28 free fermions in a floor plan of nine rectangles

A · · · ·
B C D E F
G H · I ·

The lettered columns are 1, 3, 1, 1 and 3 wide, and the rows, from the top, 2, 2 and 3 high. Spinless fermions fill the lowest 28 levels λₙ of the continuum −∇² in their union, which has hard walls. Bound each level and the total energy. Do these levels obey Pólya's conjecture?

Bounds are rounded outwards (lower ones down, upper ones up), and the levels' ratios to Pólya's bound are rounded down. Gaps and percentages come from the printed bounds.

With area 35, the Li–Yau bound on the sum is 2π×28²/35 ≥ 140.7. Cutting the region into rectangles, and freeing each side that isn't entirely wall, lowers every level. A rectangle's levels are π² times the sum of (half-waves/length)² along x and y:

piece | size | hard on | levels/π²
A | 1×2 | left, right, top | 1 + (1/4)² = 17/16; too high: 1 + (3/4)² = 25/16
B | 1×2 | left | (1/2)² + 0 = 1/4; (1/2)² + (1/2)² = 1/2; too high: (1/2)² + 1 = 5/4
CDE | 5×2 | top | 0 + (1/4)² = 1/16; (1/5)² + (1/4)² = 41/400; (2/5)² + (1/4)² = 89/400; (3/5)² + (1/4)² = 169/400; 0 + (3/4)² = 9/16; (1/5)² + (3/4)² = 241/400; (4/5)² + (1/4)² = 281/400; (2/5)² + (3/4)² = 289/400; (3/5)² + (3/4)² = 369/400; 1 + (1/4)² = 17/16; (4/5)² + (3/4)² = 481/400; too high: (6/5)² + (1/4)² = 601/400
F | 3×2 | right, bottom, top | (1/6)² + (1/2)² = 5/18; (1/2)² + (1/2)² = 1/2; (5/6)² + (1/2)² = 17/18; (1/6)² + 1 = 37/36; too high: (1/2)² + 1 = 5/4
GH | 4×3 | left, right, bottom | (1/4)² + (1/6)² = 13/144; (1/2)² + (1/6)² = 5/18; (1/4)² + (1/2)² = 5/16; (1/2)² + (1/2)² = 1/2; (3/4)² + (1/6)² = 85/144; (1/4)² + (5/6)² = 109/144; (3/4)² + (1/2)² = 13/16; (1/2)² + (5/6)² = 17/18; 1 + (1/6)² = 37/36; too high: 1 + (1/2)² = 5/4
I | 1×3 | left, right, bottom | 1 + (1/6)² = 37/36; too high: 1 + (1/2)² = 5/4

Hard partitions raise every level:

piece | size | levels/π²
A | 1×2 | 1 + (1/2)² = 5/4; too high: 1 + 1 = 2
BCGH | 4×5 | (1/4)² + (1/5)² = 41/400; (1/4)² + (2/5)² = 89/400; (1/2)² + (1/5)² = 29/100; (1/2)² + (2/5)² = 41/100; (1/4)² + (3/5)² = 169/400; (3/4)² + (1/5)² = 241/400; (1/2)² + (3/5)² = 61/100; (1/4)² + (4/5)² = 281/400; (3/4)² + (2/5)² = 289/400; (1/2)² + (4/5)² = 89/100; (3/4)² + (3/5)² = 369/400; 1 + (1/5)² = 26/25; (1/4)² + 1 = 17/16; 1 + (2/5)² = 29/25; (3/4)² + (4/5)² = 481/400; (1/2)² + 1 = 5/4; 1 + (3/5)² = 34/25; too high: (1/4)² + (6/5)² = 601/400
DEF | 5×2 | (1/5)² + (1/2)² = 29/100; (2/5)² + (1/2)² = 41/100; (3/5)² + (1/2)² = 61/100; (4/5)² + (1/2)² = 89/100; (1/5)² + 1 = 26/25; (2/5)² + 1 = 29/25; 1 + (1/2)² = 5/4; (3/5)² + 1 = 34/25; too high: (4/5)² + 1 = 41/25
I | 1×3 | 1 + (1/3)² = 10/9; 1 + (2/3)² = 13/9; too high: 1 + 1 = 2

Crouzeix–Raviart levels μₙ on triangles of diameter at most h give 1/λₙ ≤ 1/μₙ + (0.1893h)² (Liu). This proves λ₃₃ ≥ 15.5, which lets the Lehmann–Goerisch method turn 32 piecewise polynomial Ritz functions into lower bounds. Level by level, there are four lower bounds and two upper ones:

n | ≥ cut | ≥ enclosing 9×7 box | ≥ Liu | ≥ Lehmann | ≤ Ritz | ≤ partitioned
1 | 0.61 | 0.32 | 0.97 | 0.97634 | 0.97635 | 1.02
2 | 0.89 | 0.68 | 2.05 | 2.06706 | 2.06707 | 2.20
3 | 1.01 | 0.92 | 2.48 | 2.49828 | 2.49829 | 2.87
4 | 2.19 | 1.29 | 2.77 | 2.78567 | 2.78569 | 2.87
5 | 2.46 | 1.29 | 3.40 | 3.41787 | 3.41788 | 4.05
6 | 2.74 | 1.90 | 3.93 | 3.95675 | 3.95677 | 4.05
7 | 2.74 | 1.93 | 4.09 | 4.11956 | 4.11958 | 4.17
8 | 3.08 | 2.15 | 4.90 | 4.93296 | 4.93297 | 5.95
9 | 4.16 | 2.30 | 5.80 | 5.84941 | 5.84943 | 6.03
10 | 4.93 | 2.75 | 5.93 | 5.97343 | 5.97344 | 6.03
11 | 4.93 | 2.90 | 6.57 | 6.62797 | 6.62799 | 6.94
12 | 4.93 | 3.24 | 6.82 | 6.87335 | 6.87337 | 7.14
13 | 5.55 | 3.34 | 7.57 | 7.63967 | 7.63970 | 8.79
14 | 5.82 | 3.71 | 8.38 | 8.46091 | 8.46096 | 8.79
15 | 5.94 | 3.76 | 8.74 | 8.83140 | 8.83144 | 9.11
16 | 6.93 | 3.85 | 8.82 | 8.96622 | 8.96634 | 10.27
17 | 7.13 | 4.31 | 9.48 | 9.59852 | 9.59858 | 10.27
18 | 7.47 | 4.58 | 10.14 | 10.25818 | 10.25825 | 10.49
19 | 8.01 | 4.85 | 10.46 | 10.57872 | 10.57878 | 10.97
20 | 9.10 | 5.15 | 10.60 | 10.72187 | 10.72191 | 11.45
21 | 9.32 | 5.17 | 10.78 | 10.90665 | 10.90673 | 11.45
22 | 9.32 | 5.19 | 10.84 | 10.97026 | 10.97035 | 11.87
23 | 10.14 | 5.52 | 11.21 | 11.34530 | 11.34540 | 12.34
24 | 10.14 | 6.13 | 11.66 | 11.79511 | 11.79520 | 12.34
25 | 10.14 | 6.17 | 12.07 | 12.21564 | 12.21583 | 12.34
26 | 10.48 | 6.19 | 12.59 | 12.74904 | 12.74940 | 13.43
27 | 10.48 | 6.26 | 12.90 | 13.06576 | 13.06603 | 13.43
28 | 11.86 | 6.77 | 13.17 | 13.34687 | 13.34718 | 14.26

Below, bracketing sums the cut and partitioned columns, and the finer Liu row and the last row sum theirs. The other rows are separate runs. Rows with a polynomial degree use Lehmann–Goerisch and Ritz, on meshes that are plain or graded towards the re-entrant corners. Liu's totals are compared with the last upper bound.

method | size | total ≥ | total ≤ | gap/upper | time
bracketing | 6 and 4 pieces | 172 | 235 | 27% | –
Liu, h = 0.56 | 794 edges | 191.5 | – | 14% | 0.1 s
Liu, h = 0.14 | 13256 edges | 219.1 | – | 1.1% | 2.5 s
degree 2 | 235 functions | no bound, as Ritz value 32 is 16.57 | 230.9 | – | 20 ms
degree 3 | 562 functions | 218.5 | 222.3 | 1.7% | 50 ms
degree 3, graded | 1024 functions | 220.0 | 222.0 | 0.90% | 0.1 s
degree 5, graded | 4256 functions | 221.5287 | 221.5310 | 0.0010% | 0.5 s

Pólya's λₙ ≥ 4πn/35 holds for all 28: in order, the levels are at least 2.71, 2.87, 2.31, 1.93, 1.90, 1.83, 1.63, 1.71, 1.81, 1.66, 1.67, 1.59, 1.63, 1.68, 1.63, 1.56, 1.57, 1.58, 1.55, 1.49, 1.44, 1.38, 1.37, 1.36, 1.36, 1.36, 1.34, 1.32 times as high. Summed, it would give 145.7, or 66% of the last upper bound.